Gap of a frustration-free condensate with 4 modes

N bosons with annihilators a, b, c, d have the Hamiltonian H/N, where H = B₁†B₁ + B₂†B₂ + B₃†B₃ + B₄†B₄ and
B₁ = ab − bc
B₂ = ad − bd
B₃ = ad − cd
B₄ = b² − bc
Bound the least nonzero level Δ as N → ∞.

All bounds are rounded outwards (lower ones down, upper ones up). The percentage width comes from the printed bounds.

H is a sum of positive terms hᵢⱼ, one for each pair of particles. On monomials in the creation operators it acts by differentiation, and is an integer matrix. It conserves n(d). Two particles: H = [[1,0,−1], [0,2,−1], [−1,−2,2]] on ab,b²,bc; H = [[2,−1,−1], [−1,1,0], [−1,0,1]] on ad,bd,cd; and H = 0 on any other pair. So a pair term has norm at most 3.619.

Upper bounds. A condensate φ on which every B vanishes has zero energy. Move one boson to an eigenvector of the weighted sum of ∇B∇Bᵀ/|φ|². That state is an eigenstate of H/N up to an error of order 1/√N, so each nonzero eigenvalue x is at least Δ. A search for condensates with low x gave these examples. By amplitudes a:b:c:d,
0:0:0:1 has [[2,−1,−1,0], [−1,1,0,0], [−1,0,1,0], [0,0,0,0]], x²(x − 1)(x − 3) = 0, so Δ ≤ 1.
2:0:3:0 has [[0,0,0,0], [0,10,0,0], [0,0,0,0], [0,0,0,5]]/13, x²(13x − 5)(13x − 10) = 0, so Δ ≤ 5/13.
1:1:1:0 has [[1,0,−1,0], [0,1,−1,0], [−1,−1,2,0], [0,0,0,0]]/3, x²(3x − 1)(x − 1) = 0, so Δ ≤ 1/3.
6:6:6:1 has [[38,−1,−37,0], [−1,37,−36,0], [−37,−36,73,0], [0,0,0,0]]/109, x²(11881x² − 16132x + 4215) = 0, so Δ ≤ 0.3532.
1:1:1:1 has [[3,−1,−2,0], [−1,2,−1,0], [−2,−1,3,0], [0,0,0,0]]/4, x²(4x − 3)(4x − 5) = 0, so Δ ≤ 3/4.
1:1:1:2 has [[9,−4,−5,0], [−4,5,−1,0], [−5,−1,6,0], [0,0,0,0]]/7, x²(49x² − 140x + 87) = 0, so Δ ≤ (10 − √13)/7 ≤ 0.9135.

Lower bounds. H² sums products of pair terms that coincide (≥ 0), share one particle (T) or are disjoint (R ≥ 0). If T + tR ≥ κH for n particles and some fixed t, averaging over the n-subsets of N particles gives T + tR(n − 3)/(N − 3) ≥ κH(N − 2)/(n − 2). For large N the left side is at most H², so Δ ≥ κ/(n − 2). For n = 3, κ is the least generalized eigenvalue away from the zero mode. On the classes of connected states on which H acts:
a²b,ab²,abc,b³,b²c,bc²: H = [[2,0,−1,0,0,0], [0,4,−1,0,−2,0], [−2,−2,3,0,0,−2], [0,0,0,6,−2,0], [0,−2,0,−6,6,−2], [0,0,−1,0,−2,4]], T = [[2,0,−2,0,0,2], [0,12,−3,6,−14,6], [−4,−6,6,0,6,−8], [0,2,0,30,−16,4], [0,−14,3,−48,36,−12], [2,6,−4,12,−12,8]], 4κ⁵ − 48κ⁴ + 172κ³ − 205κ² + 47κ − 1 = 0, κ = 0.02367
a²d,abd,acd,b²d,bcd,c²d: H = [[4,−1,−1,0,0,0], [−2,4,0,−2,−2,0], [−2,0,3,0,−1,−2], [0,−1,0,4,−1,0], [0,−2,−1,−2,4,0], [0,0,−1,0,0,2]], T = [[8,−5,−4,2,3,2], [−10,14,3,−8,−8,0], [−8,3,6,2,−4,−4], [2,−4,1,10,−3,0], [6,−8,−4,−6,12,0], [2,0,−2,0,0,2]], 17κ⁵ − 155κ⁴ + 469κ³ − 519κ² + 137κ − 1 = 0, κ = 0.007512
ad²,bd²,cd²: H = [[4,−2,−2], [−2,2,0], [−2,0,2]], T = [[12,−6,−6], [−6,4,2], [−6,2,4]], (κ − 1)(κ − 3) = 0, κ = 1
So Δ ≥ 0.00751.
For n = 4, t = 1, κ is the least generalized eigenvalue away from the zero mode. On the classes of connected states on which H acts:
the 10 states connected to a³b: κ = 0.06483
the 10 states connected to a³d: κ = 0.07867
a²d²,abd²,acd²,b²d²,bcd²,c²d²: H = [[8,−2,−2,0,0,0], [−4,7,0,−4,−3,0], [−4,0,6,0,−2,−4], [0,−2,0,6,−1,0], [0,−3,−2,−2,6,0], [0,0,−2,0,0,4]], T + R = [[56,−24,−22,8,10,8], [−48,56,12,−36,−26,0], [−44,12,40,4,−18,−28], [8,−18,2,32,−4,0], [20,−26,−18,−8,36,4], [8,0,−14,0,2,16]], 39κ⁵ − 990κ⁴ + 9239κ³ − 39110κ² + 72892κ − 44472 = 0, κ = 1.148
ad³,bd³,cd³: H = [[6,−3,−3], [−3,3,0], [−3,0,3]], T + R = [[36,−18,−18], [−18,12,6], [−18,6,12]], (κ − 2)(κ − 6) = 0, κ = 2
So Δ ≥ 0.0324.

Lower bounds on Δ as n grows. Knabe's version uses only the n-particle gap ε and the pair term's norm, and the other columns are κ/(n − 2):
n | largest matrix | gap ε of H ≥ | Knabe (ε − 3.619)/(n − 2) | t = 0 | t = 1 | t = 100 | seconds
3 | 6 | 1.197 | none | 0.00751 | 0.00751 | 0.00751 | 0.03
4 | 10 | 1.413 | none | 0.0206 | 0.0324 | 0.0635 | 0.04
5 | 15 | 1.645 | none | 0.0258 | 0.0409 | 0.101 | 0.05
7 | 28 | 1.923 | none | 0.0274 | 0.0577 | 0.168 | 0.08
10 | 55 | 2.367 | none | 0.0291 | 0.0823 | 0.243 | 0.1
15 | 120 | 3.357 | none | 0.0311 | 0.121 | 0.309 | 0.4
25 | 325 | 6.248 | 0.114 | 0.0333 | 0.193 | 0.3316 | 3

So 0.3316 ≤ Δ ≤ 1/3, a width of 0.52% of the upper bound. A worst state (uncertified) at n = 25, t = 100 has mean composition 34:34:32:≈0%, against 33:33:33:0% (100% in all before rounding) for the best condensate above.